Ground-state phase diagram of the 4-state Potts model on the pyrochlore lattice

The infinite pyrochlore lattice has sites (0,0,0), (1,1,0), (1,0,1), (0,1,1), repeated with periods (2,2,0), (2,0,2) and (0,2,2), with metric R² = x² + y² + z². Each site has one of 4 colours s, and H = Σ J δ(sᵢ, sⱼ), counting each pair once, with couplings labelled by symmetry class.

class | R² | example | pairs per site
1 | 2 | (0,0,0) to (1,1,0) | 3
2 | 6 | (0,0,0) to (2,−1,1) | 6

Bound the ground-state energy per site, E₀, for all real J₁ and J₂.

With spatial averages P = ⟨δ(sᵢ, sⱼ)⟩, the energy per site is E = 3J₁P₁ + 6J₂P₂. An inequality that holds in every state of a small cluster can be averaged over all the cluster's symmetry images. That makes it a linear constraint on these moments in any configuration, periodic or not. Below, a, b, c, … are the values on a cluster's sites, in order, and brackets give the classes of their pairs.

On the triangle a (−1,−1,0), b (0,0,0), c (1,0,1) [ab, bc in class 1; ac in 2], weights 1, −1, 1 give ⟨Σ N²⟩ = 3 − 4P₁ + 2P₂ ≥ 1, or L₁ = 1 − 2P₁ + P₂ ≥ 0. Here N is the total weight of the sites of one colour, and 4 integers with a given sum have the least Σ N² when as equal as possible.
On the triangle a (0,0,0), b (1,1,0), c (2,−1,1) [ab in 1; ac, bc in 2], weights 1, 1, −1 give ⟨Σ N²⟩ = 3 + 2P₁ − 4P₂ ≥ 1, or L₂ = 1 + P₁ − 2P₂ ≥ 0.

These, with the obvious P₁ ≥ 0 and P₂ ≥ 0, enclose a polygon with 4 vertices. As E is linear, its least value at a vertex bounds E₀ from below.

vertex | k with Lₖ = 0 | P₁ | P₂ | E
I | 1, 2 | 1 | 1 | 3J₁ + 6J₂
II | – | 0 | 0 | 0
III | 1 | 1/2 | 0 | 3J₁/2
IV | 2 | 0 | 1/2 | 3J₂

Periodic structures realize these:
I: colour 1 everywhere.
II: colour 1 at (0,1,1); colour 2 at (1,1,0); colour 3 at (1,0,1); otherwise colour 4, with periods (2,2,0), (2,0,2), (0,2,2) (4-site cell).
III: colour 1 at (0,0,0), (3,3,0), (3,0,3), (0,3,3); colour 2 at (1,0,1), (2,3,1), (2,0,2), (1,3,2); colour 3 at (0,1,1), (3,2,1), (3,1,2), (0,2,2); otherwise colour 4, with periods (4,0,0), (0,4,0), (0,0,4) (16-site cell).
IV: colour 1 at (0,0,0), (2,3,1), (3,1,2), (1,2,3); colour 2 at (2,2,0), (0,1,1), (1,3,2), (3,0,3); colour 3 at (1,1,0), (3,2,1), (2,0,2), (0,3,3); otherwise colour 4, with periods (4,0,0), (0,4,0), (0,0,4) (16-site cell).

As all 4 are realized, the bound is always exact. A realized vertex is a ground state wherever no adjacent vertex (in brackets) is lower:
I: J₁ + 4J₂ ≤ 0 (III), J₁ + J₂ ≤ 0 (IV).
II: J₁ ≥ 0 (III), J₂ ≥ 0 (IV).
III: J₁ + 4J₂ ≥ 0 (I), J₁ ≤ 0 (II).
IV: J₁ + J₂ ≥ 0 (I), J₂ ≤ 0 (II).

The last table starts from the box in which each moment has its own range, and admits the Lₖ by cluster size. It counts the region's vertices and those that a structure realizes. The searches whose results were kept took under 0.01 s, with candidate clusters and inequalities already listed.

inequalities | vertices | realized | relative area
none | 4 | 2 | 2.00
up to 3 sites | 4 | 4 | 1.00